Choosing moments to bound the energy of a C₁₂H₁₂ non-Kekulé diradical with one pentagon in the Hubbard model

The molecule is C₁₂H₁₂, with the SMILES [CH2]C([CH2])=C1C(=C)C=CC1=CC=C. Its 12 carbons, numbered in that order, have one π orbital each, and the 12 bonds are 1–2–3, 4–5–6, 7–8–9–10–11–12, 2–4, 4–9 and 5–7. The Hamiltonian is H = −t Σ hᵢⱼ + U Σ nᵢ↑nᵢ↓, where hᵢⱼ = Σσ (c†ᵢσ cⱼσ + h.c.) hops along a bond. Here t = 1 and U = 1.5, so energies are in units of t.

E₀ is the lowest energy of this finite lattice model with 12 π electrons. Which of nine families of constraints raise a lower bound on it most cheaply?

Bounds are rounded outwards (lower ones down, upper ones up). Unless stated otherwise, gaps and percentages come from the printed numbers.

The Hückel levels are −2.373, −1.630, −1.504, −1, −0.594, 0 (twice), 0.362, 1.175, 1.482, 1.864 and 2.218, so 12 free electrons leave an open shell, with two in the two orbitals at 0, at a total of −14.20. With the interaction, the best determinant found, with Sᶻ = 1, gives E₀ ≤ −10.0773, and a Lanczos vector of spin 1 over 853,776 determinants gives E₀ ≤ −10.5025. Their difference, 0.4252, serves as the correlation energy.

A ground state makes the matrix ⟨A†B⟩ positive semidefinite for A, B in any list of operators, and has ⟨A†(Σnᵢ − 12)⟩ = 0, so the least ⟨H⟩ under these conditions is a lower bound. The first list has 1, cᵢσ, nᵢ, nᵢ↑nᵢ↓, cᵢ↑cᵢ↓, the spins Sᵢ and their adjoints. Averaging over spin rotations and the symmetry (1↔3) leaves 413 unknown moments, and the bound is −14.1592. No state has the optimal moments found. They make atom 2 empty, single and double with probabilities p₀ = 0.000, p₁ = 1.000 and p₂ = 0.000, for which Cauchy–Schwarz limits √(⟨h₁₂⟩² + ⟨h₂₃⟩² + ⟨h₂₄⟩²) to √(8p₁)(√p₀ + √p₂) = 0.00, yet they have √(1.260² + 1.260² + 0.850²) = 1.97.

At atom 2 the equations of motion are
  [c₂↑, H] = −c₁↑ − c₃↑ − c₄↑ + 1.5n₂↓c₂↑,
  [n₂↓c₂↑, H] = 1.5n₂↓c₂↑ − (n₂↓c₁↑ − S⁻₂c₁↓ + c†₁↓c₂↑c₂↓) − (n₂↓c₃↑ − S⁻₂c₃↓ + c†₃↓c₂↑c₂↓) − (n₂↓c₄↑ − S⁻₂c₄↓ + c†₄↓c₂↑c₂↓).
They suggest some of these nine candidates, each taken together with adjoints, spin-rotated images and i ↔ j:
- Hubbard operators: nᵢ↓cᵢ↑ on the 12 atoms
- hops: Σσ c†ᵢσ cⱼσ on the 12 bonds
- triplet pairs: cᵢ↑cⱼ↑ on the 12 bonds
- spin-dressed electrons: Sᶻᵢcⱼ↑ + S⁻ᵢcⱼ↓ on the 12 bonds
- pair-dressed holes: c†ⱼ↓cᵢ↑cᵢ↓ on the 12 bonds
- spin-3/2 operators: S⁺ᵢcⱼ↓ on the 12 bonds
- electron triples: cᵢ↑cᵢ↓cⱼ↑ on the 12 bonds
- distant spin dressings: Sᶻᵢcₖ↑ + S⁻ᵢcₖ↓ on the 16 pairs i, k two bonds apart
- three-site density matrices: ρ ⪰ 0 on the 16 connected triples

Each round tries every candidate left. The table gives the share of the remaining gap that it closes, and in brackets the moments that it adds. Of those that close at least 2% and a third of the round's largest share, the best per added moment is kept. A row ends when its family is kept, and too large means over 3500 moments. Nothing tried in round 5 reaches 2%, so we stop there. Figures for sets whose bounds aren't printed use unrounded values.

candidate | round 1 | round 2 | round 3 | round 4 | round 5
Hubbard operators | 85% (167)
hops | 41% (334) | 0% (312) | 0.1% (312) | 0.2% (278) | too large
triplet pairs | 0% (56) | 0% (56) | 0% (56) | 0% (56) | 0% (41)
spin-dressed electrons | 0% (442) | 58% (609)
pair-dressed holes | 48% (417) | 9% (595) | 7% (937) | too large | too large
spin-3/2 operators | 0% (289) | 0% (267) | 12% (164) | 0.1% (118) | 0% (118)
electron triples | 0% (289) | 0% (267) | 0% (252) | 0% (252) | 0.1% (164)
distant spin dressings | 0% (674) | 46% (873) | 44% (1335)
three-site density matrices | 64% (1071) | 24% (994) | 25% (833) | 10% (775)

round | added | moments | largest block | seconds for the kept set | E₀ ≥ | gap/correlation energy
1 | Hubbard operators | 580 | 22 | 0.5 | −11.0639 | 132%
2 | spin-dressed electrons | 1189 | 44 | 1.6 | −10.7370 | 55%
3 | distant spin dressings | 2524 | 73 | 8.6 | −10.6332 | 31%
4 | three-site density matrices | 3299 | 73 | 26 | −10.6198 | 28%

The spin-dressed electrons work together with the Hubbard operators: they raise the bound by under 0.001 in round 1, but by 0.3269 in round 2. Once the Hubbard operators are in, the gain from three-site density matrices falls from 2.352 to 0.132. Leaving one family out of the final set multiplies its gap by 3.5 (Hubbard operators), 2.2 (spin-dressed electrons), 1.50 (distant spin dressings) and 1.11 (three-site density matrices).

Here are some uncertified moments of the optima found, beside the symmetry-averaged trial state's. Spin correlations are left out where the energy needn't fix them yet.

moment | round 1 | round 2 | round 4 | trial state
⟨n₁⟩ | 0.995 | 0.992 | 1.005 | 1.006
⟨n₂⟩ | 0.990 | 0.992 | 1.000 | 0.999
⟨n₄⟩ | 1.027 | 1.047 | 1.037 | 1.043
⟨n₅⟩ | 1.010 | 1.004 | 1.002 | 1.004
⟨n₆⟩ | 0.961 | 0.951 | 0.932 | 0.928
⟨n₁↑n₁↓⟩ | 0.077 | 0.099 | 0.115 | 0.120
⟨n₂↑n₂↓⟩ | 0.188 | 0.190 | 0.202 | 0.205
⟨n₄↑n₄↓⟩ | 0.155 | 0.198 | 0.201 | 0.214
⟨n₅↑n₅↓⟩ | 0.190 | 0.198 | 0.200 | 0.206
⟨n₆↑n₆↓⟩ | 0.090 | 0.111 | 0.116 | 0.127
⟨h₁₂⟩ | 1.222 | 1.188 | 1.188 | 1.198
⟨h₂₄⟩ | 0.842 | 0.873 | 0.883 | 0.855
⟨h₄₅⟩ | 0.904 | 0.909 | 0.900 | 0.886
⟨h₄₉⟩ | 1.013 | 1.020 | 1.031 | 1.025
⟨h₅₆⟩ | 1.382 | 1.396 | 1.430 | 1.456
⟨S₁·S₂⟩ | – | −0.243 | −0.217 | −0.219
⟨S₂·S₄⟩ | – | −0.127 | −0.108 | −0.100
⟨S₄·S₅⟩ | – | −0.140 | −0.110 | −0.104
⟨S₄·S₉⟩ | – | −0.165 | −0.146 | −0.141

The mean occupations per one-electron orbital, each rounded on its own, are:

level | round 1 | round 2 | round 4 | trial state
−2.373 | 1.987 | 1.983 | 1.980 | 1.980
−1.630 | 1.974 | 1.964 | 1.968 | 1.967
−1.504 | 1.968 | 1.962 | 1.965 | 1.962
−1.000 | 1.931 | 1.938 | 1.938 | 1.939
−0.594 | 1.811 | 1.889 | 1.898 | 1.920
0.000 | 0.972 | 0.995 | 1.004 | 1.001
0.362 | 0.279 | 0.140 | 0.105 | 0.092
1.175 | 0.045 | 0.047 | 0.048 | 0.050
1.482 | 0.029 | 0.038 | 0.038 | 0.039
1.864 | 0.018 | 0.027 | 0.028 | 0.028
2.218 | 0.013 | 0.024 | 0.023 | 0.022

With the multipliers checked in interval arithmetic, the families kept give −10.6198 ≤ E₀ ≤ −10.5025. For other values of U, here is the bracket with the first list and Hubbard operators, and the share of it that one more family closes.

U | 1 | 2 | 4 | 8 | 16
E₀ ≤ | −11.620 | −9.498 | −6.528 | −3.737 | −1.946
E₀ ≥ | −11.979 | −10.257 | −7.809 | −5.070 | −2.848
hops | 0% | 0% | 0% | 0% | 0%
triplet pairs | 0% | 0% | 0% | 0% | 0%
spin-dressed electrons | 59% | 58% | 56% | 59% | 64%
pair-dressed holes | 10% | 9% | 7% | 5% | 2%
spin-3/2 operators | 0% | 0% | 0% | 0% | 0%
electron triples | 0% | 0% | 0% | 0% | 0%
distant spin dressings | 50% | 42% | 31% | 21% | 11%
three-site density matrices | 24% | 24% | 27% | 32% | 36%